A sum of squares for the Ising model in a tilted field on an infinite chain

Each site has a spin ½ with Pauli matrices X, Y, Z, and a string is a product of these. H is the sum of h over all shifts of the site numbers. Enclose the ground-state energy per site, e₀, for
  (a) h = −2Z₁Z₂ − X₁ − Z₁
  (b) h = 2Z₁Z₂ − X₁ − Z₁
  (c) h = −Z₁Z₂ − 2X₁ − 2Z₁

Bounds are rounded outwards (lower ones down, upper ones up). Unless stated otherwise, percentages come from the rounded numbers as printed.

(a) Giving each term its own lowest eigenvalue, e₀ ≥ −4. The aim is to write the energy as a constant plus squares A†A, whose means cannot be negative. H is unchanged by shifts. Average the ground state over them, and write ≃ between operators that then have equal means. In A†A, two strings with real coefficients leave a cross term only if they commute, and a relative factor i reverses that. Take
  A₁ = 2 + 2Z₁ − 4Z₂ + iY₂
    A₁†A₁ = 25 + 8Z₁ − 16Z₂ − 16Z₁Z₂ − 8X₂ ≃ 25 − 8Z₁ − 16Z₁Z₂ − 8X₁
Let W = A₁†A₁, and compare it with the energy term by term:
operator | coefficient in W | in 8h
Z₁Z₂ | −16 | −16
X₁ | −8 | −8
Z₁ | −8 | −8
1 | 25 | 0
So 8h ≃ W − 25. As ⟨W⟩ ≥ 0, e₀ ≥ −25/8 = −3.125.

For an upper bound, start from the state with Z₁ = Z₂ = 1, repeated every two sites. With c = cos θ and s = sin θ, U = exp(iθG/2) has U†PU = cP + i·sPG if P anticommutes with G. Apply U, with all its repeats, in turn for
  G = Y₁, c₁ = 40/41, s₁ = −9/41
  G = Y₂, c₂ = 40/41, s₂ = −9/41
Only products of the fixed strings have nonzero means in the starting state, so ⟨Z₁Z₂⟩ = ⟨Z₂Z₃⟩ = c₁c₂ = 1600/1681, ⟨X₁⟩ = −s₁ = 9/41, ⟨Z₁⟩ = c₁ = 40/41, ⟨X₂⟩ = −s₂ = 9/41, ⟨Z₂⟩ = c₂ = 40/41. The terms of h and of its shift by 1 give e₀ ≤ [−2·(1600/1681) − 9/41 − 40/41 − 2·(1600/1681) − 9/41 − 40/41]/2 = −5209/1681 ≤ −3.0987.

Hence −3.125 ≤ e₀ ≤ −3.0987, a gap of 0.85% of the trial energy's depth below the spectrum's mean (at 0). A ring of 12 sites gives −3.100 (uncertified).

(b) Term by term, e₀ ≥ −4. Average as before. Take
  A₁ = 10 + 8Z₁Z₂ − 2X₁ − 2Z₁ − 4X₂ − Z₂ − iY₂ + 2iY₂Z₃ + iZ₂Y₃
    A₁†A₁ = 195 + 164Z₁Z₂ − 40X₁ − 56Z₁ − 78X₂ − 60Z₂ + 32Z₁X₂Z₃ + 16X₁X₂ + 4X₁Z₂ + 16Z₂Z₃ − 8Y₂Y₃ − 4X₂Z₃ − 4Z₃ + 4X₂X₃ ≃ 195 + 180Z₁Z₂ − 118X₁ − 120Z₁ + 32Z₁X₂Z₃ + 20X₁X₂ − 8Y₁Y₂
  A₂ = 5 + 4Z₂Z₃ + 5X₂ − 4X₃ − 5iZ₁Y₂ − 2iY₂Z₃ − 2Z₁Z₃
    A₂†A₂ = 115 + 60Z₂Z₃ + 34X₂ − 40X₃ − 60Z₁X₂Z₃ + 34Z₁Z₂ − 40X₂X₃ + 16Y₂Y₃ ≃ 115 + 94Z₁Z₂ − 6X₁ − 60Z₁X₂Z₃ − 40X₁X₂ + 16Y₁Y₂
Let W = 2A₁†A₁ + A₂†A₂:
operator | in W | in 240h
Z₁Z₂ | 2·180 + 94 = 454 | 480
X₁ | 2·(−118) − 6 = −242 | −240
Z₁ | 2·(−120) = −240 | −240
Z₁X₂Z₃ | 2·32 − 60 = 4 | 0
X₁X₂ | 2·20 − 40 = 0 | 0
Y₁Y₂ | 2·(−8) + 16 = 0 | 0
1 | 2·195 + 115 = 505 | 0
So 240h ≃ W − 505 + 26Z₁Z₂ + 2X₁ − 4Z₁X₂Z₃. As ⟨W⟩ ≥ 0 and no string's mean exceeds 1 in size, e₀ ≥ (−505 − 26 − 2 − 4)/240 = −2.2375.

For an upper bound, take these blocks side by side (unnormalized, with Z = 1 on ↑), repeated every two sites:
  |↑⟩ + 6|↓⟩ on site 1, with ⟨X₁⟩ = 12/37, ⟨Z₁⟩ = −35/37
  7|↑⟩ + |↓⟩ on site 2, with ⟨X₂⟩ = 7/25, ⟨Z₂⟩ = 24/25
A term's mean is the product of its parts' means in the blocks. The terms of h and of its shift by 1 give e₀ ≤ [2·(−35/37)·(24/25) − 12/37 + 35/37 + 2·(24/25)·(−35/37) − 7/25 − 24/25]/2 = −1966/925 ≤ −2.1254.

Hence −2.2375 ≤ e₀ ≤ −2.1254, a gap of 5.3% of the trial energy's depth below the spectrum's mean (at 0). A ring of 12 sites gives −2.135. Of the unrounded lower bound's slack in that ring, in shares rounded to add up, the squares in turn hold 33%, 36%, and the leftover terms 31%.

(c) Term by term, e₀ ≥ −5. Average as before. Take
  A₁ = 5 + X₁ + 2Z₁ − 9Z₂ + 5iY₂ − iY₂Z₃
    A₁†A₁ = 137 + 10X₁ + 20Z₁ − 90Z₂ − 18X₁Z₂ − 36Z₁Z₂ − 90X₂ + 18X₂Z₃ − 10Z₃ ≃ 137 − 80X₁ − 80Z₁ − 36Z₁Z₂
Let W = A₁†A₁:
operator | in W | in 40h
Z₁Z₂ | −36 | −40
X₁ | −80 | −80
Z₁ | −80 | −80
1 | 137 | 0
So 40h ≃ W − 137 − 4Z₁Z₂. Thus e₀ ≥ (−137 − 4)/40 = −3.525.

For an upper bound, take these blocks side by side, repeated every two sites:
  4|↑⟩ + |↓⟩ on site 1, with ⟨X₁⟩ = 8/17, ⟨Z₁⟩ = 15/17
  4|↑⟩ + |↓⟩ on site 2, with ⟨X₂⟩ = 8/17, ⟨Z₂⟩ = 15/17
The terms of h and of its shift by 1 give e₀ ≤ [−(15/17)·(15/17) − 2·(8/17) − 2·(15/17) − (15/17)·(15/17) − 2·(8/17) − 2·(15/17)]/2 = −1007/289 ≤ −3.4844.

Hence −3.525 ≤ e₀ ≤ −3.4844, a gap of 1.2% of the trial energy's depth below the spectrum's mean (at 0). A ring of 12 sites gives −3.488.